Quantum bond vibrations in an acyclic C₁₃H₁₅ skeleton

In a Su–Schrieffer–Heeger model without Coulomb terms, 13 π electrons in all, each of spin ½, move on 13 carbon atoms, bonded along 1–2–3–4–5–6–7–8–9–10–11, 3–13, 8–12. The one-electron matrix h has −t on each of the 12 bonds, and each t is the coordinate of its own untruncated oscillator, with the potential (t − 1)²/κ and the quantum ω. In units of an unstrained bond's hopping, κ = 1 and ω = 0.1. Enclose the ground energy E, counted from the free oscillators' zero-point energy.

Bounds are rounded outwards (lower ones down, upper ones up), and both terms of a bond's energy are rounded so as to lower it. The tables' gaps come from the printed numbers.

At t = 1, det(x + h) = x(x¹² − 12x¹⁰ + 53x⁸ − 106x⁶ + 96x⁴ − 34x² + 3). The occupied Hückel levels are −2.058, −1.920, −1.460, −1.123, −0.744, −0.359, 0, the last singly, which before rounding give −15.330. A Lewis structure that doubles 1–2, 3–13, 4–5, 6–7, 8–12, 10–11, at t = 2, gives E ≤ −6·3 = −18.

At any geometry the electrons' energy is at least −tr|X|, with X = h − μ, and tr|X| ≤ tr(A + XA⁻¹X)/2 for every matrix A > 0. That is quadratic in the t's, so H lies above a set of softened harmonic oscillators. For μ = 0 and a diagonal A, each atom adds −A/2. A bond gains −ct², with c the mean of 1/A on its two atoms, and its ground energy is −c/(1 − κc) + (ω/2)(√(1 − κc) − 1).
A = 2.4, as in McClelland's bound, gives E ≥ −13·1.2 − 12(0.7143 + 0.0119) = −24.3144. Better, take A = 1.9 on the four atoms with one bond, 2.4 on the seven atoms with two bonds and 2.9 on the two atoms with three bonds:
two bonds of type 1–2: c = 215/456, 1 − κc = 241/456, energy −0.8922 − 0.0137
two bonds of type 1–3: c = 240/551, 1 − κc = 311/551, energy −0.7718 − 0.0125
four bonds of type 2–2: c = 5/12, 1 − κc = 7/12, energy −0.7143 − 0.0119
four bonds of type 2–3: c = 265/696, 1 − κc = 431/696, energy −0.6149 − 0.0107
So E ≥ −(4·1.9 + 7·2.4 + 2·2.9)/2 − 2·0.9059 − 2·0.7843 − 4·0.7262 − 4·0.6256 = −23.8876.

From above, relaxing the bonds to t = 1 + κp, with p the bond order, moves the levels to −3.26, −3.03, −2.45, −1.96, −1.50, −0.92, 0, at an elastic cost of 5.522. From the unrounded levels, that determinant gives E ≤ −20.712, and mixing in states with one phonon and one electron–hole pair gives E ≤ −20.757 (20 ms). The tables give upper minus lower bound relative to the upper bound's gain over Hückel, here 5.427. The choice A = |X|, with μ at the Fermi level, makes the inequality exact at one geometry, but here μ lies on the half-filled level, so |X| is singular. The first two rows are worked above, and the last bound is a separate certificate with a full matrix A.
A | E ≥ | gap
a number | −24.3144 | 66%
by number of bonds | −23.8876 | 58%
optimized (40 ms) | −21.224 | 8.6%

The optimized A leaves frequencies of 0.09, 0.23, 0.50, 0.54, 0.61, 0.64, 0.66, 0.72, 0.76, 0.76, 0.79, 0.80 times ω. Against the determinant it loses 0.512, 52% of that in the potential's minimum and 48% in zero-point energy, while the phonon admixture gains 0.045. Uncertified:
bonds | relaxed t | mean t in the lower bound
1–2 | 1.95 | 1.94
2–3 | 1.30 | 1.31
3–4 | 1.34 | 1.35
3–13 | 1.89 | 1.87
4–5 | 1.88 | 1.85
5–6 | 1.38 | 1.39
6–7 | 1.88 | 1.86
7–8 | 1.33 | 1.34
8–9 | 1.51 | 1.49
8–12 | 1.77 | 1.77
9–10 | 1.55 | 1.54
10–11 | 1.81 | 1.80

one change | range of relaxed t | E ≥, optimized A | E ≤ | gap
ω = 0.03 | as above | −21.050 | −20.726 | 6.0%
ω = 0.3 | as above | −21.692 | −20.835 | 16%
ω = 0.5 | as above | −22.127 | −20.903 | 22%
ω = 1 | as above | −23.123 | −21.041 | 36%
κ = 0.1 | 1.04 to 1.09 | −15.947 | −15.861 | 16%
κ = 0.2 | 1.08 to 1.18 | −16.531 | −16.395 | 13%
κ = 0.3 | 1.11 to 1.28 | −17.113 | −16.932 | 11%
κ = 1.2 | 1.35 to 2.15 | −22.420 | −21.870 | 8.4%
κ = 1.5 | 1.40 to 2.44 | −24.232 | −23.555 | 8.2%